BH₃⁷⁺ as a trapezoid: a lower bound from the local energy of a combination of Slater functions

An electron moves around these fixed nuclei, with positions (x, y, z) in bohr:
  1: charge 5 at (−0.01, 0.011, 0)
  2: charge 1 at (−0.01, −0.689, 0)
  3: charge 1 at (0.599, 0.361, 0)
  4: charge 1 at (0.599, −1.039, 0)
E is the ground-state energy. In atomic units, without the constant repulsion between the nuclei, H = −∇²/2 + V, where V is the sum over the nuclei of −(charge)/(distance from the nucleus). Write Δ for ∇².
A variational calculation with many Gaussians gives E ≈ −16.195 (computed). The task is to prove a lower bound without a basis set.

Terms that are alike share a coefficient, and are written as sums:
  Σ is over all the nuclei
  Σ_C is over nucleus 3
  Σ_D is over nucleus 4
  Σ_K is over the pair (1, 2), 0.70 apart
  Σ_L is over the pair (1, 3), 0.70 apart
  Σ_M is over the pair (2, 4), 0.70 apart
  Σ_N is over the pair (3, 4), 1.4 apart
Inside a sum, a is the electron's distance from the first nucleus and b from the second. So |∇a| = 1 and Δa = 2/a, and c = ∇a·∇b is the cosine of the angle between the directions to the two nuclei. Also r² = x² + y² + z².

For a positive function P, which may have cusps but no kink across a surface, the local energy of φ = P is
  W = Hφ/φ = V − ΔP/(2P).
For any state ψ, integration by parts gives ⟨ψ|H − W|ψ⟩ = ∫|∇ψ − ψ∇φ/φ|²/2 ≥ 0, so E ≥ inf W (Barta's inequality). If P is a linear combination of fixed functions, W ≥ a given bound is one linear constraint on the coefficients for each point, so the best bound comes from linear programs, and needs no integrals. Only a few constraints are active. Adding a multiple of f to P changes W at the rate ((V − W)f − Δf/2)/P. The sum of these rates, weighted by the active constraints' Lagrange multipliers, is the rate at which the best bound starts to change, so it gives the coefficient's sign. The exception is an f that outgrows P far away, as a negative coefficient would then make P negative. Limits are for ε → 0⁺. Where W diverges, the constraint is that its leading coefficient is not negative, and the rates are those of that coefficient. The rates use the printed coefficients. Multipliers and optimized values are only computed. The multipliers add up to 1, apart from those where W diverges, and negligible ones are left out. “Proved” means that P > 0 and W ≥ the bound were verified for all configurations by interval arithmetic on boxes, with 1/r as a coordinate far away, and with each pole bounded through its coefficient. Proved bounds are rounded down, and the gaps and their percentages come from the bounds and E as printed.

Far away, W tends to −k²/2 if P falls off as exp(−kr), so the bound can only approach E if k ≤ √(−2E) ≈ 5.69. Start with equal orbitals on all the nuclei, P = Σ(exp(−5.2a)). At a nucleus, W has a pole with coefficient 5.2/P minus the charge. For one nucleus of each kind:
  nucleus 1: P ≈ 1.054, coefficient −0.066
  nucleus 2: P ≈ 1.054, coefficient 3.934
  nucleus 3: P ≈ 1.028, coefficient 4.058
  nucleus 4: P ≈ 1.028, coefficient 4.058
A negative pole leaves W unbounded below, so this gives no bound.

Each new term comes from a scan of simple ones, with exponents and constants sized from the variational calculation. Every candidate in turn is added, with all the coefficients roughly optimized, and is set aside if that fails or makes them very large. One of the rest is picked by how close its bound comes to the computed E, with a penalty for a long formula. The other candidates shown are sampled afterwards, favouring those that gain, but leaving out any that beat it or nearly tie. Pairs of the candidates shown are tried too, though some may be skipped. A pair is kept only if it looks clearly better than those tried that include the term picked and have no tiny coefficient. The search also tries dropping a term that it added earlier. These tries are reported only when they are adopted.

Round 1. About 140 candidates are tried for a term βf, including these:
  f = Σ_C(exp(−5.2a)), Δf = Σ_C((27.04 − 10.4/a) exp(−5.2a)).
  f = Σ_L(b exp(−5.2a)), Δf = Σ_L((2/b − 10.4b/a + 27.04b − 10.4c) exp(−5.2a)). It outgrows P far away, so β ≥ 0.
  f = Σ_L(exp(−2.6a − 2.6b)), Δf = Σ_L((−5.2/a − 5.2/b + 13.52(1 + c)) exp(−2.6a − 2.6b)).
  f = y² exp(−10√(0.05 + r²)), Δf = (2 + 100r²y²/(0.05 + r²) + 10r²y²/((0.05 + r²)√(0.05 + r²)) − 70y²/√(0.05 + r²)) exp(−10√(0.05 + r²)).
  f = Σ_M((a + b)² exp(−2.6a − 2.6b)), Δf = Σ_M((4(a + b)/a − 5.2(a + b)²/a + 4(a + b)/b − 5.2(a + b)²/b + 4(1 + c) − 20.8(1 + c)(a + b) + 13.52(1 + c)(a + b)²) exp(−2.6a − 2.6b)). It outgrows P far away, so β ≥ 0.
  f = Σ_M(exp(−1.04a − 4.16b)), Δf = Σ_M((−2.08/a − 8.32/b + 1.0816(17 + 8c)) exp(−1.04a − 4.16b)).
  f = Σ_L(exp(−5.2a)/(1 + b)), Δf = Σ_L((−10.4/(a(1 + b)) + 27.04/(1 + b) − 2/(b(1 + b)²) + 10.4c/(1 + b)² + 2/(1 + b)³) exp(−5.2a)).
With all the coefficients optimized again:
  f | best β | bound
  Σ_C(exp(−5.2a)) | −0.99 | −19.8
  Σ_L(b exp(−5.2a)) | 0.50 | −21.7
  Σ_L(exp(−2.6a − 2.6b)) | −0.18 | −20.8
  y² exp(−10√(0.05 + r²)) | no bound
  Σ_M((a + b)² exp(−2.6a − 2.6b)) | no bound
  Σ_M(exp(−1.04a − 4.16b)) | no bound
  Σ_L(exp(−5.2a)/(1 + b)) | 6.9 | −19.4
Keep Σ_L(exp(−5.2a)/(1 + b)), so that P = Σ(exp(−5.2a)) + β Σ_L(exp(−5.2a)/(1 + b)).
With β = 7, E ≥ −19.4 is proved, which leaves a gap of 3.2 to the computed E.
At the optimum, the active constraint is:
  (1) (−0.04, −0.3, 0), 0.31 from nucleus 1: multiplier 1

Round 2. About 140 candidates are tried for a term γf, including these:
  f = Σ_N((a − b) exp(−5.2a)), Δf = Σ_N((2/a − 10.4(a − b)/a − 2/b + 10.4(c − 1) + 27.04(a − b)) exp(−5.2a)).
  f = Σ_L(b exp(−5.2a)). It outgrows P far away, so γ ≥ 0.
  f = Σ_N(exp(−5.2a)/(1 + b)), Δf = Σ_N((−10.4/(a(1 + b)) + 27.04/(1 + b) − 2/(b(1 + b)²) + 10.4c/(1 + b)² + 2/(1 + b)³) exp(−5.2a)).
  f = Σ_L(b² exp(−5.2a)), Δf = Σ_L((6 − 10.4b²/a + 27.04b² − 20.8bc) exp(−5.2a)). It outgrows P far away, so γ ≥ 0.
  f = Σ_N(ab exp(−5a − 5b)), Δf = Σ_N((2a/b + 2b/a − 10a(2 + c) − 10b(2 + c) + 2c + 50ab(1 + c)) exp(−5a − 5b)).
  f = Σ_N(ab exp(−2.6a − 2.6b)), Δf = Σ_N((2a/b + 2b/a − 5.2a(2 + c) − 5.2b(2 + c) + 2c + 13.52ab(1 + c)) exp(−2.6a − 2.6b)). It outgrows P far away, so γ ≥ 0.
  f = Σ_N(exp(−4.16a − 1.04b)), Δf = Σ_N((−8.32/a − 2.08/b + 1.0816(17 + 8c)) exp(−4.16a − 1.04b)).
With all the coefficients optimized again:
  f | rate at (1) | best γ | bound
  Σ_N((a − b) exp(−5.2a)) | 0.048 | no gain (meaning under about 1% of what is left to gain)
  Σ_L(b exp(−5.2a)) | 0.86 | 8.7 | −18.0
  Σ_N(exp(−5.2a)/(1 + b)) | −0.035 | −1.7 | −19.3
  Σ_L(b² exp(−5.2a)) | 1.1 | 22 | −18.4
  Σ_N(ab exp(−5a − 5b)) | −0.00039 | no gain
  Σ_N(ab exp(−2.6a − 2.6b)) | 0.0054 | 100 | −19.3
  Σ_N(exp(−4.16a − 1.04b)) | −0.034 | no gain
Keep Σ_L(b exp(−5.2a)), so that P = Σ(exp(−5.2a)) + β Σ_L(exp(−5.2a)/(1 + b)) + γ Σ_L(b exp(−5.2a)).
With γ = 9 and β = 19, E ≥ −18.03 is proved, which leaves a gap of 1.8.
At the optimum, the active constraints are:
  (1) (0.2, −0.38, 0), 0.37 from nucleus 2: multiplier 0.65
  (2) (0.41, −0.1, 0), 0.43 from nucleus 1: multiplier 0.35

Round 3. So far k = 5.2. Try other values in P = Σ(exp(−ka)) + β Σ_L(exp(−ka)/(1 + b)) + γ Σ_L(b exp(−ka)), optimizing the coefficients for each:
  k = 4: no bound
  k = 4.5: no bound
  k = 4.9: no bound
  k = 5.2: −18.02
  k = 5.3: set aside (meaning that the optimization failed, or made a coefficient far larger)
  k = 5.6: set aside
So k stays at 5.2.

Round 4. About 140 candidates are tried for a term δf, including these:
  f = Σ_K(exp(−1.04a − 4.16b)), Δf = Σ_K((−2.08/a − 8.32/b + 1.0816(17 + 8c)) exp(−1.04a − 4.16b)).
  f = Σ_D(a exp(−5.2a)), Δf = Σ_D((2/a − 20.8 + 27.04a) exp(−5.2a)).
  f = Σ_N((a² − b²) exp(−15a)), Δf = Σ_N((−90a + 30b²/a + 225a² − 225b² + 60bc) exp(−15a)).
  f = Σ_D(exp(−5.2a)), Δf = Σ_D((27.04 − 10.4/a) exp(−5.2a)).
  f = Σ_K((a + b) exp(−2.6a − 2.6b)), Δf = Σ_K((2/a − 5.2(a + b)/a + 2/b − 5.2(a + b)/b − 10.4(1 + c) + 13.52(1 + c)(a + b)) exp(−2.6a − 2.6b)).
With all the coefficients optimized again:
  f | rates at (1), (2) | weighted sum | best δ | bound
  Σ_K(exp(−1.04a − 4.16b)) | 0.51, −0.0082 | 0.33 | 16 | −17.58
  Σ_D(a exp(−5.2a)) | −0.00073, −0.0056 | −0.0024 | no gain
  Σ_N((a² − b²) exp(−15a)) | 0.000042, 0.026 | 0.0091 | no gain
  Σ_D(exp(−5.2a)) | −0.046, −0.021 | −0.037 | −0.97 | −17.98
  Σ_K((a + b) exp(−2.6a − 2.6b)) | 0.39, 0.15 | 0.31 | 27 | −17.29
Keep Σ_K((a + b) exp(−2.6a − 2.6b)), so that P = Σ(exp(−5.2a)) + β Σ_L(exp(−5.2a)/(1 + b)) + γ Σ_L(b exp(−5.2a)) + δ Σ_K((a + b) exp(−2.6a − 2.6b)).
With δ = 30, γ = 50 and β = 140, E ≥ −17.3 is proved, which leaves a gap of 1.1.
At the optimum, the active constraints are:
  (1) (0.12, −0.19, 0), 0.24 from nucleus 1: multiplier 0.94
  (2) (0.63, 0.1, 0), 0.26 from nucleus 3: multiplier 0.06

Round 5. About 140 candidates are tried for a term ηf, including these:
  f = Σ_K(b exp(−5.2a)), Δf = Σ_K((2/b − 10.4b/a + 27.04b − 10.4c) exp(−5.2a)).
  f = Σ_K(exp(−5.2a)/(1 + b)), Δf = Σ_K((−10.4/(a(1 + b)) + 27.04/(1 + b) − 2/(b(1 + b)²) + 10.4c/(1 + b)² + 2/(1 + b)³) exp(−5.2a)).
  f = Σ_D(a² exp(−10a)), Δf = Σ_D((6 − 60a + 100a²) exp(−10a)).
  f = Σ_M(b exp(−5.2a)), Δf = Σ_M((2/b − 10.4b/a + 27.04b − 10.4c) exp(−5.2a)).
With all the coefficients optimized again:
  f | rates at (1), (2) | weighted sum | best η | bound
  Σ_K(b exp(−5.2a)) | −0.041, 0.0078 | −0.038 | −3.5 | −16.88
  Σ_K(exp(−5.2a)/(1 + b)) | 0.017, −0.011 | 0.015 | 13 | −16.75
  Σ_D(a² exp(−10a)) | −0.000045, −0.000061 | −0.000046 | no gain
  Σ_M(b exp(−5.2a)) | −0.015, −0.0019 | −0.014 | no gain
Keep Σ_K(exp(−5.2a)/(1 + b)), so that P = Σ(exp(−5.2a)) + β Σ_L(exp(−5.2a)/(1 + b)) + γ Σ_L(b exp(−5.2a)) + δ Σ_K((a + b) exp(−2.6a − 2.6b)) + η Σ_K(exp(−5.2a)/(1 + b)).
With η = 13, δ = 13, γ = 10 and β = 44, E ≥ −16.77 is proved, which leaves a gap of 0.58.
At the optimum, the active constraints are:
  (1) (0.56, −0.04, 0), 0.40 from nucleus 3: multiplier 0.41
  (2) (−0.12, 0.07, 0), 0.12 from nucleus 1: multiplier 0.34
  (3) (0.14, −0.18, 0), 0.24 from nucleus 1: multiplier 0.25

Round 6. About 140 candidates are tried for a term ζf, including these:
  f = Σ_L(exp(−5.2a)/(0.3 + b)), Δf = Σ_L((−10.4/(a(0.3 + b)) + 27.04/(0.3 + b) − 2/(b(0.3 + b)²) + 10.4c/(0.3 + b)² + 2/(0.3 + b)³) exp(−5.2a)).
  f = Σ_M(exp(−5.2b)/(1 + a)), Δf = Σ_M((−10.4/(b(1 + a)) + 27.04/(1 + a) − 2/(a(1 + a)²) + 10.4c/(1 + a)² + 2/(1 + a)³) exp(−5.2b)).
  f = Σ_L(ab exp(−5a − 5b)), Δf = Σ_L((2a/b + 2b/a − 10a(2 + c) − 10b(2 + c) + 2c + 50ab(1 + c)) exp(−5a − 5b)).
  f = Σ_K(exp(−1.04a − 4.16b)).
  f = Σ_L(b² exp(−5.2a)). It outgrows P far away, so ζ ≥ 0.
  f = Σ_K(b exp(−5.2a)).
With all the coefficients optimized again:
  f | rates at (1), (2), (3) | weighted sum | best ζ | bound
  Σ_L(exp(−5.2a)/(0.3 + b)) | 0.013, −0.028, −0.018 | −0.0087 | −4.3 | −16.72
  Σ_M(exp(−5.2b)/(1 + a)) | −0.0070, −0.0010, −0.0055 | −0.0046 | −1.3 | −16.74
  Σ_L(ab exp(−5a − 5b)) | 0.0072, −0.00083, 0.00028 | 0.0027 | 130 | −16.66
  Σ_K(exp(−1.04a − 4.16b)) | −0.0094, −0.040, −0.017 | −0.022 | −2.0 | −16.70
  Σ_L(b² exp(−5.2a)) | −0.058, 0.070, −0.035 | −0.0087 | no gain
  Σ_K(b exp(−5.2a)) | 0.0183, 0.0673, −0.106 | 0.0039 | no gain
Keep Σ_L(ab exp(−5a − 5b)), so that P = Σ(exp(−5.2a)) + β Σ_L(exp(−5.2a)/(1 + b)) + γ Σ_L(b exp(−5.2a)) + δ Σ_K((a + b) exp(−2.6a − 2.6b)) + η Σ_K(exp(−5.2a)/(1 + b)) + ζ Σ_L(ab exp(−5a − 5b)).
With ζ = 130, η = 30, δ = 20, γ = 20 and β = 80, E ≥ −16.68 is proved, which leaves a gap of 0.49.

In all, P = Σ(exp(−5.2a)) + 80 Σ_L(exp(−5.2a)/(1 + b)) + 20 Σ_L(b exp(−5.2a)) + 20 Σ_K((a + b) exp(−2.6a − 2.6b)) + 30 Σ_K(exp(−5.2a)/(1 + b)) + 130 Σ_L(ab exp(−5a − 5b))
gives E ≥ −16.68. The gap is 3.0% of the binding energy, −E.